Weighted clusters for the transverse-field Ising ferromagnet on a 4/9-depleted body-centred cubic lattice, J = (−1, −0.8, −0.8, −0.4), h = 1.2

Spins 1/2 with Pauli matrices X, Y, Z sit on an infinite body-centred cubic lattice with 4/9 of its sites removed. Its 3D cell has five sites (A, B1, B2, C1, C2), and B2(0,−1,1) is B2 shifted by (0,−1,1) cells. Each cell's nine bonds form four symmetry classes:
class 1, J₁ = −1: A–B1, A–B2 (making three-site paths)
class 2, J₂ = −0.8: B1–B2(0,−1,1) (making dimers)
class 3, J₃ = −0.8: A–C1, A–C1(1,0,0), A–C2, A–C2(−1,0,0) (making one-dimensional strands)
class 4, J₄ = −0.4: B1–C1(0,−1,0), B2–C2(0,1,0) (making dimers)
H = Σ J ZᵢZⱼ − h Σ Xᵢ counts each bond once, with h = 1.2. Bound the ground-state energy per site, e.

Bounds are rounded outwards (lower ones down, upper ones up). Gaps and percentages come from the printed numbers.

Let z₁, z₂, z₃, z₄ be the means of ⟨ZZ⟩ over each class and x(A), x(B), x(C) those of ⟨X⟩ over each letter's sites. Then e = −0.4 z₁ − 0.16 z₂ − 0.64 z₃ − 0.16 z₄ − 0.24 x(A) − 0.48 x(B) − 0.48 x(C). A site's X term anticommutes with its half of its bonds, of norm 2.6 at an A site, 1.1 at a B site and 1 at a C site. Their squares add, so e ≥ −(1/5)√(1.2² + 2.6²) − (2/5)√(1.2² + 1.1²) − (2/5)√(1.2² + 1²) ≥ −1.8487.

Any state bounds e from above. These repeat a unit along the given cell vectors, perhaps with commuting or disjoint gates on top, so that interval arithmetic can evaluate them on the infinite lattice.
optimized unit | repeated by | e ≤
five unentangled spins | (1,0,0) (0,1,0) (0,0,1) | −1.6530
five spins with 9 commuting gates exp(−iθSᶻSᶻ), one a bond, in local axes | (1,0,0) (0,1,0) (0,0,1) | −1.6568
one 15-site cluster | (2,1,0) (1,0,1) (1,−1,0) | −1.6547
one 15-site cluster joined by three 4-site and one 3-site gate | (2,1,0) (1,0,1) (1,−1,0) | −1.6566

For Anderson's cluster bound, spread one cell's total couplings, −2 for z₁, −0.8 for z₂, −3.2 for z₃, −0.8 for z₄, −1.2 for x(A), −2.4 for x(B) and −2.4 for x(C), over the matching terms in a cluster, to make an operator W. Averaged over its symmetry copies, ⟨W⟩ = 5e in the ground state, so e ≥ λ/5 for its lowest eigenvalue λ. The weights can be tuned, and other terms added with weights that cancel over equivalent places, since neither changes that average. These are five of 37 clusters tried with tuned weights, each the best trade-off of bound and simplicity in its size range, except III, picked as a weaker contrast:
I, B1 with its three neighbours and four further sites: B1, A, B2(0,−1,1), C1(0,−1,0), C1, C1(1,0,0), A(0,−1,0), A(−1,−1,0)
II, a class-1 bond with six of its seven neighbours and two further sites: A, B1, C1(0,−1,0), B2(0,−1,1), C1, C1(1,0,0), C2, C2(−1,0,0), A(1,0,0), A(−1,0,0)
III, a class-2 bond with its four neighbours and four further sites: B1, B2(0,−1,1), C1(0,−1,0), C2(0,0,1), A, A(0,−1,1), C1, C1(1,0,0), C2(0,−1,1), C2(−1,−1,1)
IV, A with its six neighbours and four further sites: A, B1, B2, C1(0,−1,0), C2(0,1,0), B1(0,1,−1), B2(0,−1,1), C1, C2, C1(1,0,0), C2(−1,0,0)
V, A with its six neighbours and six further sites: A, B1, B2, C1, C2, C1(1,0,0), C2(−1,0,0), A(1,0,0), A(−1,0,0), C1(0,−1,0), C2(0,1,0), B1(0,1,−1), B2(0,−1,1)

The table has certified lower bounds on e, with the number of free weights in brackets. The gap is from a row's best bound to the best trial state's energy, relative to that energy's magnitude, 1.6568.
cluster | sites | bonds by class | equal weights | tuned weights | added pair terms | added three-site terms | gap | seconds
I | 8 | 1+1+4+1 | −1.7456 | −1.6647 (4) | −1.6646 (6) | none free | 0.47% | 0.3
II | 10 | 1+1+8+1 | −1.7255 | −1.6605 (7) | −1.6605 (19) | −1.6605 (81) | 0.22% | 2
III | 10 | 2+1+4+2 | −1.6783 | −1.6658 (1) | none free | none free | 0.54% | 0.5
IV | 11 | 2+2+4+2 | −1.7135 | −1.6599 (2) | none free | none free | 0.19% | 1
V | 13 | 2+2+8+2 | −1.7320 | −1.6588 (4) | −1.6586 (6) | not run | 0.11% | 8
On V, tuned weights close 97% of the gap from −1.7320 and added pair terms 0.27%.

Number the sites of II from 1 to 10. Each row's terms share its weight evenly.
for | terms | equal weight | mean in a ground state of that W | tuned weight
z₁ | 1–2 | −2 | 0.905 | −2
z₂ | 2–4 | −0.8 | 0.495 | −0.8
z₃ | 1–5, 1–6 | −0.8 | 0.787 | −1.4
z₃ | 1–7, 1–8 | −0.8 | 0.787 | −1.4
z₃ | 5–10, 6–9 | −0.8 | 0.698 | −0.2
z₃ | 7–9, 8–10 | −0.8 | 0.698 | −0.2
z₄ | 2–3 | −0.8 | 0.765 | −0.8
x(A) | 1 | −0.4 | 0.169 | −1.1
x(A) | 9, 10 | −0.8 | 0.577 | −0.1
x(B) | 2 | −1.2 | 0.395 | −2
x(B) | 4 | −1.2 | 0.857 | −0.4
x(C) | 3 | −0.48 | 0.576 | −0.4
x(C) | 5, 6 | −0.96 | 0.586 | −1
x(C) | 7, 8 | −0.96 | 0.586 | −1
Equal weights let x(B) be 0.395 on site 2 but 0.857 on the equivalent site 4. Tuning gives these two terms the weights −2.0 and −0.40, and both means become 0.544 in a mixture of the tuned W's lowest states. With these rounded weights, interval Cholesky factorization proves W ≥ −8.3029, so e ≥ −1.6606. The table's −1.6605 comes from a separate certificate, with the weights tuned to seven decimals.

The best lower bound is the table's entry for V with added pair terms, whose certificate isn't printed. So −1.6586 ≤ e ≤ −1.6568. Quantum Monte Carlo on 960 sites at temperature 1/10 gives an uncertified −1.6574 ± 0.0004.

Retuning cluster IV, without added terms, at other values of h gives these bounds, beside some of its uncertified means:
h | e ≥ | x(A) | x(B) | x(C)
0.45 | −1.4025 | 0.09 | 0.20 | 0.22
0.7 | −1.4625 | 0.14 | 0.32 | 0.34
0.95 | −1.5482 | 0.21 | 0.43 | 0.45
1.45 | −1.7997 | 0.41 | 0.66 | 0.68
1.7 | −1.9698 | 0.55 | 0.77 | 0.80
2.2 | −2.3813 | 0.77 | 0.90 | 0.92
Used as a trial state at another h, the original ground state has energy e + (−0.2 x(A) − 0.4 x(B) − 0.4 x(C))(h − 1.2), which can't be below that row's bound. Since e ≤ −1.6568, h = 1.45 gives 0.2 x(A) + 0.4 x(B) + 0.4 x(C) ≤ (−1.7997 + 1.6568)/(−0.25) ≤ 0.572 and h = 0.95 gives 0.2 x(A) + 0.4 x(B) + 0.4 x(C) ≥ (−1.5482 + 1.6568)/0.25 ≥ 0.434.